Two-sided bounds on the two lowest M = 0⁺ levels of charges −1, −1, +5/4 with masses 1.5, 1, ∞ in a plane

Particles 1, 2 and 3 have charges −1, −1, +5/4 and masses 1.5, 1, ∞, and move in a continuous plane, with 1/r potentials. With ħ = 1,
H = p₁²/3 + p₂²/2 − 1.25/r₁ − 1.25/r₂ + 1/r₁₂,
where r₁ and r₂ are measured from particle 3.
The M = 0⁺ sector has angular momentum 0 and even parity under reflection. Its continuum starts at E∞ = −4.6875, the 1s energy of the pair (1, 3). Enclose its lowest levels E₁ ≤ E₂, relative to the binding energies Bₖ = E∞ − Eₖ.

Bounds and the final ranges are rounded outwards (lower ends down, upper ends up). Gaps, shortfalls and percentages come from the printed numbers, unless stated otherwise.

Dropping the repulsion. Removing the positive term 1/r₁₂ lowers every level and leaves the hydrogenic energies −1.171875/(n₁ − ½)² − 0.78125/(n₂ − ½)², of which those with both particles above 1s lie in the continuum. So E₁ ≥ −7.81250 (1s1s), E₂ ≥ −5.03473 (1s2s), E₃ ≥ −4.81250 (1s3s) and E₄ ≥ −4.75128 (1s4s). Particle 1's orbital is named first. The radial functions begin 1s ∝ exp(−3.75r₁), 1s ∝ exp(−2.5r₂), 2s ∝ (1 − (5/3)r₂) exp(−(5/6)r₂), 3s ∝ (1 − 2r₂ + 0.5r₂²) exp(−0.5r₂) and 4s ∝ (1 − (15/7)r₂ + 0.765r₂² − 0.0607r₂³) exp(−(5/14)r₂).

Bazley's projection. Part of the repulsion can be put back: summed over the lowest j of these states, Cauchy–Schwarz gives 1/r₁₂ ≥ Σ |m⟩(D⁻¹)ₘₙ⟨n| with Dₘₙ = ⟨m|r₁₂|n⟩. For 1s1s, 1s2s, 1s3s and 1s4s,
D ≈ [0.498, −0.118, −0.0497, −0.0292; −0.118, 2.81, −0.893, −0.385; −0.0497, −0.893, 7.61, −2.19; −0.0292, −0.385, −2.19, 14.8],
D⁻¹ ≈ [2.03, 0.0956, 0.0275, 0.0106; 0.0956, 0.378, 0.0500, 0.0174; 0.0275, 0.0500, 0.144, 0.0227; 0.0106, 0.0174, 0.0227, 0.0714],
whose diagonal keeps 58%, 75%, 77% and 73% of their mean repulsions 3.52, 0.502, 0.188 and 0.0978. Adding such a matrix, unrounded, to the j energies and diagonalizing gives the bounds below. States left out keep their energies, and are named in brackets where they set a bound.
j | up to | E₁ ≥ | E₂ ≥ | E₃ ≥
1 | 1s1s | −5.80538 | −5.03473 (1s2s) | −4.81250 (1s3s)
2 | 1s2s | −5.79179 | −4.81250 (1s3s) | −4.75128 (1s4s)
3 | 1s3s | −5.78908 | −4.75128 (1s4s) | −4.72609 (1s5s)
4 | 1s4s | −5.78810 | −4.72609 (1s5s) | −4.71333 (1s6s)
5 | 1s5s | −5.78763 | −4.71333 (1s6s) | −4.71282
6 | 1s6s | −5.78738 | −4.71282 | −4.70600 (1s7s)
7 | 1s7s | −5.78722 | −4.71282 | −4.70139 (1s8s)

Temple and Lehmann. Take the bound on E₃ as ρ = −4.70139. No level lies between E₂ and ρ, so (H − E₂)(H + 4.70139) ≥ 0. Any ψ with ⟨H⟩ < −4.70139 and variance σ² then gives E₂ ≥ ⟨H⟩ − σ²/(−4.70139 − ⟨H⟩). Temple's bound uses the second Rayleigh–Ritz function, and Lehmann's the function that maximizes the right-hand side, among
ψ = P(Ω) exp(−3.75r₁ − 0.42r₂) + P(Ω − 2) exp(−3.75r₁ − 1.3r₂) + P(Ω − 1) exp(−4.3r₁ − 4.3r₂),
where each P(n) is a polynomial of degree n in r₁, r₂, r₁₂ (absent for n < 0). In a plane 1/r isn't square-integrable, so ‖Hψ‖ is finite only if the poles cancel. P is therefore restricted so that each term has the logarithmic slopes −3.75 in r₁, −2.5 in r₂ and 1.2 in r₁₂ at every contact where it doesn't vanish. The first that qualifies is, to three digits,
(1 − 2.08r₂ + 1.2r₁₂ − 2.496r₂r₁₂) exp(−3.75r₁ − 0.42r₂).
For φ = exp(−3.75r₁ − 0.42r₂), with θᵢ the angle at particle i,
Hφ/φ ≈ −4.7757 − 1.04/r₂ + 1/r₁₂,
[H, r₁₂]φ/φ ≈ −5/(6r₁₂) + 2.5 cos θ₁ + 0.42 cos θ₂,
so a factor 1 + 1.2r₁₂ cancels φ's pole at r₁₂ = 0. The table gives the Ritz upper bound, that function's variance, the two lower bounds, and the gap from Lehmann to Ritz.
Ω | terms | Ritz | σ² | Temple | Lehmann | gap/B₂ | seconds
2 | 2 | −2.974 | 12.6 | – | – | – | 0.2
3 | 10 | −4.697 | 0.152 | – | – | – | 0.2
4 | 31 | −4.7068 | 0.00135 | −4.96 | −4.788 | 4.2 | 0.6
5 | 68 | −4.7070 | 2.40e-4 | −4.750 | −4.725 | 0.92 | 0.8
6 | 123 | −4.7070 | 7.10e-5 | −4.720 | −4.7143 | 0.37 | 2
7 | 199 | −4.7070 | 3.18e-5 | −4.7127 | −4.7104 | 0.17 | 4
8 | 299 | −4.7070 | 1.64e-5 | −4.7100 | −4.7090 | 0.10 | 7
Up to Ω = 3 the Ritz value exceeds −4.70139, so no lower bound is given. At Ω = 4, by the unrounded values, Lehmann gives up about 6.2e-4 in ⟨H⟩ to cut σ² from 0.00135 to 3.95e-4. Interval arithmetic certifies −4.7090 ≤ E₂ ≤ −4.7070, and the upper bound gives the scale B₂ ≈ 0.0195.

What mattered for E₂. With the space at Ω = 6 restricted in one way at a time, the unrounded bounds lie this far from the unrounded Ritz value at Ω = 8, in units of B₂:
restriction | terms | Ritz above | Lehmann below
full space | 123 | 1.3e-4 | 0.37
without exp(−3.75r₁ − 1.3r₂) | 102 | 0.0020 | 0.95
without exp(−4.3r₁ − 4.3r₂) | 85 | 0.0013 | 3.1
Lifting the cusp conditions, at the price of an infinite variance, takes the Ritz excess from 0.011 to 0.0019 at Ω = 4 (65 terms), from 0.0013 to 2.0e-4 at Ω = 5 (111 terms) and from 1.3e-4 to 1.8e-5 at Ω = 6 (175 terms).

Level 1. The lower bound on E₂ now serves as ρ = −4.709, with
ψ = P(Ω) exp(−3.75r₁ − 2.2r₂) + P(Ω − 1) exp(−8.2r₁ − 8.2r₂). Its first term has Hφ/φ ≈ −7.1075 − 0.15/r₂ + 1/r₁₂.
Ω | terms | Ritz | σ² | Temple | Lehmann | gap/B₁ | seconds
2 | 2 | −4.973 | 1.76 | −11.7 | −11.2 | 15 | 0.03
3 | 10 | −5.090 | 0.237 | −5.72 | −5.47 | 0.92 | 0.07
4 | 29 | −5.098 | 0.0250 | −5.163 | −5.120 | 0.053 | 0.1
5 | 59 | −5.09903 | 0.00194 | −5.1041 | −5.1014 | 0.0058 | 0.3
6 | 102 | −5.09907 | 4.33e-4 | −5.1002 | −5.09970 | 0.0015 | 0.8
7 | 160 | −5.09908 | 1.76e-4 | −5.09954 | −5.09938 | 7.3e-4 | 2
8 | 235 | −5.099084 | 9.62e-5 | −5.09934 | −5.09925 | 4.0e-4 | 4
So −5.09925 ≤ E₁ ≤ −5.099084, and the upper bound gives the scale B₁ ≈ 0.4116.

Lehmann's bound on E₁ at Ω = 6, with other proved values of ρ, each rounded down, and its shortfall from the upper bound −5.099084:
level that ρ bounds, and how | ρ | E₁ ≥ | shortfall/B₁
E₂, no repulsion | −5.0348 | −5.10289 | 0.0092
E₂, Bazley, j = 7 | −4.713 | −5.09971 | 0.0015
E₂, as above | −4.709 | −5.09970 | 0.0015

Uncertified moments of three trial functions for E₁:
function | Ritz, Ω = 3 | Lehmann, Ω = 3 | Ritz, Ω = 8
⟨r₁⟩ | 0.2989 | 0.2832 | 0.3042
⟨r₂⟩ | 0.8490 | 1.049 | 0.8640
⟨r₁₂⟩ | 0.9517 | 1.127 | 0.9732
⟨1/r₁₂⟩ | 1.845 | 1.596 | 1.838

Bazley's slack. At j = 7, with an eigenvector of about 0.996 1s1s − 0.084 1s2s − 0.022 1s3s − 0.0098 1s4s + …, the bound E₁ ≥ −5.78722 falls short of the best upper bound by 1.7 B₁. By the unrounded bounds, adding the single state 2s2s recovers 0.0068% of the shortfall and 2p2p 0.14%. Adding 2s3s recovers under 0.001%. These gains needn't add, and these states together recover 0.19%.

What follows. Far out, particle 2 feels −0.25/r, so B = 0.03125/ν² defines an effective quantum number ν. The last 3 columns show how far each lower bound falls short of the best upper one, divided by that level's scale.
k | Bₖ | ν | no repulsion | Bazley | Lehmann
1 | 0.411584 to 0.411750 | 0.275 to 0.276 | 6.6 | 1.7 | 4.0e-4
2 | 0.0195 to 0.0215 | 1.20 to 1.27 | 17 | 0.30 | 0.10